Handy–Bessis bounds for the potential 1/r + 2r⁴ inside a hard wall at r = 4 (three dimensions, ℓ = 1)

A particle in three dimensions has H = p² + V(r) inside a hard wall at r = 4, with V = 1/r + 2r⁴ and ħ = 2m = 1. Its angular momentum is ℓ = 1. Bound the lowest level of this sector, E₀.

Bounds, including derived ones, are rounded outwards (lower ones down, upper ones up). Widths and widening factors come from the printed numbers.

The reduced radial function u obeys −u″ + Uu = Eu, with U = 2r⁻² + r⁻¹ + 2r⁴, and vanishes at the origin like r². The lowest state has no node, so μₜ = ∫rᵗ Gu dr, with G = r², are the moments of a positive measure. For a test function Gh, (H − E)Gh = GR with
  R = −h″ − 4r⁻¹h′ + (2r⁴ + r⁻¹ − E)h.
At E = E₀, ∫GRu dr = −σh(4), where σ = r² |u′| at r = 4. Taking h = rᵗ gives
  2μₜ₊₄ − Eμₜ + μₜ₋₁ − t(t + 3)μₜ₋₂ + σ·4ᵗ = 0
With μ₀ = 1, in terms of E, μ₁, μ₋₁, μ₂, μ₃ and μ₄,
  σ = E − μ₋₁ − 2μ₄
  μ₅ = −0.5 − 2E + 0.5Eμ₁ + 4μ₋₁ + 4μ₄
  μ₆ = 5 − 8E − 0.5μ₁ + 8μ₋₁ + 0.5Eμ₂ + 16μ₄
  μ₇ = −32E + 9μ₁ + 32μ₋₁ − 0.5μ₂ + 0.5Eμ₃ + 64μ₄

Their Hankel matrix must be positive, also when weighted by 4r⁻¹ − 1. For instance,
  μ₃μ₅ − μ₄² = −0.5μ₃ − 2Eμ₃ + 0.5Eμ₁μ₃ + 4μ₃μ₄ + 4μ₃μ₋₁ − μ₄² ≥ 0
  μ₄μ₆ − μ₅² = −0.25 − 2E − 4E² + 0.5Eμ₁ + 2E²μ₁ + 9μ₄ + 8Eμ₄ + 4μ₋₁ + 16Eμ₋₁ − 0.25E²μ₁² − 0.5μ₁μ₄ − 4Eμ₁μ₄ − 4Eμ₁μ₋₁ + 0.5Eμ₂μ₄ − 24μ₄μ₋₁ − 16μ₋₁² ≥ 0
Where that fails, some h has R > 0 and is not negative at a wall, which the integral above forbids at E₀. At E = 8,
  h = r² − 4r + 4.1
  h′ = 2r − 4
  h″ = 2
  R = 2r⁶ − 8r⁵ + 8.2r⁴ − 8r² + 33r − 46.8 + 20.1r⁻¹
R is positive for 0 < r < 4, with minimum 0.40 at r ≈ 1.96. As h > 0 too, the local energy E + R/h exceeds E, and E₀ > 8 (Barta).
At E = 9.8,
  h = r⁶ − 7.4r⁵ + 19r⁴ − 16.8r³ − 1.5r² − 0.7r + 10.8
  h′ = 6r⁵ − 37r⁴ + 76r³ − 50.4r² − 3r − 0.7
  h″ = 30r⁴ − 148r³ + 228r² − 100.8r − 3
  R = 2r¹⁰ − 14.8r⁹ + 38r⁸ − 33.6r⁷ − 12.8r⁶ + 72.12r⁵ − 226r⁴ + 479.64r³ − 534.1r² + 307.76r − 91.54 + 13.6r⁻¹
R is positive for 0 < r < 4, with minimum 0.055 at r ≈ 1.60. Also h > 0, so E₀ > 9.8.
At E = 11.3,
  h = r⁴ − 5.5r³ + 9.6r² − 4r − 2.29
  h′ = 4r³ − 16.5r² + 19.2r − 4
  h″ = 12r² − 33r + 19.2
  R = 2r⁸ − 11r⁷ + 19.2r⁶ − 8r⁵ − 15.88r⁴ + 63.15r³ − 141.98r² + 153.8r − 74.123 + 13.71r⁻¹
R is positive for 0 < r < 4, with minimum 0.054 at r ≈ 1.34. Here h(4) = 39.31, and h changes sign at r ≈ 1.73. Kept only where h < 0, so that hR < 0, the test function is a trial state of energy below E, so E₀ < 11.3.
At E = 10.14,
  h = r⁸ − 9r⁷ + 28r⁶ − 26.3r⁵ − 26r⁴ + 37.4r³ + 33.7r² − 12.9r − 46.84
  h′ = 8r⁷ − 63r⁶ + 168r⁵ − 131.5r⁴ − 104r³ + 112.2r² + 67.4r − 12.9
  h″ = 56r⁶ − 378r⁵ + 840r⁴ − 526r³ − 312r² + 224.4r + 67.4
  R = 2r¹² − 18r¹¹ + 56r¹⁰ − 52.6r⁹ − 62.14r⁸ + 167.06r⁷ − 313.52r⁶ + 898.882r⁵ − 1368.34r⁴ + 646.764r³ + 423.682r² − 508.694r + 125.0576 + 4.76r⁻¹
R is positive for 0 < r < 4, with minimum 0.021 at r ≈ 1.35. Here h(4) = 2015.16, and h changes sign at r ≈ 2.11, so E₀ < 10.14.
The table has the best bounds found as more moments are used, each with an exactly checked h. Diagonalization guides the search for E. The interval's width is relative to the first excitation energy in this sector, E₁ − E₀ ≈ 11.3.

moments up to | matrix size | E₀ | width | seconds
r⁴ | 3 | ≥ 1.8 | — | 0.02
r⁶ | 4 | ≥ 8.5 | — | 0.03
r⁸ | 5 | [8.8, 11.0] | 0.19 | 0.04
r¹⁰ | 6 | [9.90, 10.51] | 0.054 | 0.03
r¹² | 7 | [9.99, 10.120] | 0.012 | 0.05
r¹⁴ | 8 | [10.064, 10.090] | 0.0023 | 0.06
r¹⁶ | 9 | [10.0718, 10.0767] | 4.3×10⁻⁴ | 0.08
r²⁰ | 11 | [10.07441, 10.07457] | 1.4×10⁻⁵ | 0.2
r²⁴ | 13 | [10.0744848, 10.0744892] | 3.9×10⁻⁷ | 0.2
r²⁸ | 15 | [10.0744867, 10.0744869] | 1.8×10⁻⁸ | 0.2

With moments up to r¹⁰: leaving out the matrix weighted by 4r⁻¹ − 1 widens the interval to [5.5, 15.3], by a factor of 16. Leaving out the sign of σ widens the interval to [9.2, 10.51], by a factor of 2.1.

E₀ is concave in the coefficient of r⁴ in V, with slope ⟨r⁴⟩. The same method gives E₀ ≥ 9.745709 at 1.8 and E₀ ≥ 10.381709 at 2.2. The chords to E₀ ≤ 10.0744869 at 2 put ⟨r⁴⟩ in [1.53, 1.65], and diagonalization gives 1.59.

Let E* be the lowest level for ℓ = 2. With test functions r³ h, and now μₜ = ∫rᵗ r³ u dr and σ = r³ |u′| at r = 4,
  R = −h″ − 6r⁻¹h′ + (2r⁴ + r⁻¹ − E)h
  2μₜ₊₄ − Eμₜ + μₜ₋₁ − t(t + 5)μₜ₋₂ + σ·4ᵗ = 0
  σ = E − μ₋₁ − 2μ₄
  μ₅ = −0.5 − 2E + 0.5Eμ₁ + 5μ₋₁ + 4μ₄
  μ₆ = 7 − 8E − 0.5μ₁ + 8μ₋₁ + 0.5Eμ₂ + 16μ₄
At E = 14,
  h = r⁶ − 44r⁴ + 173r³ − 212r² − 15r + 135.1
  h′ = 6r⁵ − 176r³ + 519r² − 424r − 15
  h″ = 30r⁴ − 528r² + 1038r − 424
  R = 2r¹⁰ − 88r⁸ + 346r⁷ − 438r⁶ − 29r⁵ + 820.2r⁴ − 2466r³ + 4725r² − 4154r + 1061.6 + 225.1r⁻¹
R is positive for 0 < r < 4, with minimum 0.46 at r ≈ 1.74. Also h > 0, so E* > 14.
At E = 15,
  h = r⁶ − 13r⁵ + 67.3r⁴ − 174r³ + 227r² − 124.8r + 8.76
  h′ = 6r⁵ − 65r⁴ + 269.2r³ − 522r² + 454r − 124.8
  h″ = 30r⁴ − 260r³ + 807.6r² − 1044r + 454
  R = 2r¹⁰ − 26r⁹ + 134.6r⁸ − 348r⁷ + 439r⁶ − 53.6r⁵ − 1070.98r⁴ + 3327.3r³ − 6001.8r² + 6275r − 3434.2 + 757.56r⁻¹
R is positive for 0 < r < 4, with minimum 0.061 at r ≈ 1.45. Here h(4) = 18.36, and h changes sign at r ≈ 0.0816 and 2.06, so E* < 15.
Moments up to r²⁸ put E* in [14.6059648, 14.6059650], and E* − E₀ in [4.5314779, 4.5314783].